Moment bounds for a ligand-centred triangle of ions of spin 3/2, 1/2 and 1/2, with an extra electron

The cluster has seven orbitals and 10 electrons, with model parameters in eV:
- ion A: orbitals d₁, d₂ and d₃ at ε = −11; U = 6, J = 1
- ions B and C: orbital d₁ at ε = −3; U = 6
- ligand L: orbitals x and y at ε = −6; U = 4, J = 1.2
Each atom has Σ εᵢnᵢ + U Σ nᵢ↑nᵢ↓, plus Kanamori's (U − 5J/2)nᵢnⱼ − 2J Sᵢ·Sⱼ + J(c†ᵢ↑c†ᵢ↓cⱼ↓cⱼ↑ + h.c.) for each pair of its orbitals. The hopping −t Σσ (c†ᵢσ cⱼσ + h.c.) has t = 1 for A(d₁)–L(x); t = −0.5 for B(d₁)–L(x) and C(d₁)–L(x); t = 0.87 for B(d₁)–L(y); t = −0.87 for C(d₁)–L(y).

E(S) is this finite model's lowest energy with total spin S, measured from −39 eV, the rounded minimum without hopping. Do high-degree operators on single atoms or bilinears between atoms give the better lower bound?

Bounds are rounded outwards (lower ones down, upper ones up). Gaps and percentages come from the printed numbers, and those marked ≤ are rounded up.

Writing n(s) for n electrons with spin s, the interacting atoms have these lowest energies at and near their fillings:
- A: 2(0) at −17; 2(1) at −19; 3(1/2) at −21; 3(3/2) at −24; 4(0) at −19; 4(1) at −21
- B and C: 0(0) at 0; 1(1/2) at −3; 2(0) at 0
- L: 2(0) at −9.2; 2(1) at −11.6; 3(1/2) at −12; 4(0) at −12

Without hopping, a lowest state has 3(3/2) on A, 1(1/2) on B, 2(0) on C and 4(0) on L, at −24 − 3 − 12. With it, numerical eigenvectors give E(0) ≤ −0.7760, E(1) ≤ −0.7996 and E(2) ≤ −0.8717. For certified lower bounds we minimize ⟨H⟩ over symmetric moments that make ⟨X†Y⟩ positive semidefinite for X and Y in one list for the whole cluster, in a state annihilated by Σnᵢ − 10, by the total Sᶻ − S and S⁺, and by operators that lead to an impossible sector. The list always has 1, c, c† and the bilinears within each atom.

One route adds the bilinears between atoms, which gives the D, Q and G conditions. The other makes each interacting atom's density matrix positive, and adds the spin-½ parts of its cubic operators c†cc and quintic ones c†c†ccc, with adjoints, in which just one orbital, a hopping one, appears an odd number of times. For example, with A's orbitals numbered in order, the commutator of c₁↑ with that atom's energy is −11c₁↑ + 6n₁↓c₁↑ + 3n₂↑c₁↑ + 4n₂↓c₁↑ − S⁻₂c₁↓ + c†₁↓c₂↓c₂↑ + 3n₃↑c₁↑ + 4n₃↓c₁↑ − S⁻₃c₁↓ + c†₁↓c₃↓c₃↑. Spin dressing adds Sᶻc↑ + S⁻c↓, with an ion's spin and another atom's hopping electron.

constraints | moments for each S | seconds | E(0) ≥ | E(1) ≥ | E(2) ≥ | gap/|E(1)|
atomic density matrices | 107, 214, 214 | 0.4 | −1.315 | −1.252 | −0.8766 | 57%
those + cubic | 212, 424, 424 | 1.6 | −1.077 | −1.033 | −0.8721 | 29%
those + cubic + quintic | 504, 1008, 1008 | 11 | −1.011 | −0.993 | −0.8721 | 24%
DQG | 240, 583, 583 | 1.5 | −0.7817 | −1.072 | −0.8718 | 34%
DQG + atomic density matrices | 263, 628, 628 | 4.7 | −0.7795 | −0.8740 | −0.8718 | 9.3%
both routes | 612, 1326, 1326 | 31 | −0.7786 | −0.8285 | −0.8718 | 3.6%
both + spin dressing | 948, 2063, 2063 | 101 | −0.7772 | −0.8256 | −0.8718 | 3.3%

For the triplet, which hopping takes down to −0.800 eV, DQG leaves 1.4 times the gap that the atomic route does. The trial states put the triplet 72.1 meV above the quintet, and the table proves at least 46.1 meV. These are some uncertified optimal moments for S = 1, each rounded on its own, where a hop is Σσ (c†c + h.c.).

mean of | first row | with cubic | DQG | last row | trial state, symmetrized
electrons in A(d₁) | 1.102 | 1.185 | 1.084 | 1.220 | 1.330
electrons in A(d₂) | 1.449 | 1.297 | 1.256 | 1.201 | 1.000
electrons in B(d₁) | 1.159 | 1.243 | 1.290 | 1.293 | 1.437
electrons in C(d₁) | 1.159 | 1.243 | 1.290 | 1.293 | 1.437
electrons in L(x) | 1.868 | 1.887 | 1.931 | 1.911 | 1.905
electrons in L(y) | 1.815 | 1.848 | 1.893 | 1.881 | 1.891
spin squared on A | 1.994 | 2.385 | 2.655 | 2.660 | 3.170
spin squared on B | 0.631 | 0.567 | 0.532 | 0.529 | 0.422
spin squared on C | 0.631 | 0.567 | 0.532 | 0.529 | 0.422
hop A(d₁)–L(x) | 0.686 | 0.567 | 0.395 | 0.458 | 0.486
hop B(d₁)–L(x) | −0.246 | −0.241 | −0.200 | −0.204 | −0.175
hop B(d₁)–L(y) | 0.733 | 0.590 | 0.424 | 0.477 | 0.440
hop C(d₁)–L(x) | −0.246 | −0.241 | −0.200 | −0.204 | −0.175
spin product of A and B | −0.232 | −0.347 | −0.373 | −0.384 | −0.524

Scaling every hopping changes the comparison as follows, leaving out S = 2 (within 1 meV throughout).

S | factor | E(S) ≤ | with cubic | gap | DQG | gap
0 | 0.25 | −0.052046 | −0.0731 | 40% | −0.052076 | ≤0.06%
0 | 0.5 | −0.20464 | −0.2880 | 41% | −0.20507 | 0.21%
0 | 2 | −2.7550 | −3.428 | 24% | −2.7981 | 1.6%
0 | 4 | −8.5915 | −9.604 | 12% | −8.779 | 2.2%
1 | 0.25 | −0.0565 | −0.0712 | 26% | −0.420 | 643%
1 | 0.5 | −0.2196 | −0.2796 | 27% | −0.554 | 152%
1 | 2 | −2.6931 | −3.255 | 21% | −2.841 | 5.5%
1 | 4 | −8.4426 | −9.021 | 6.9% | −8.4519 | 0.11%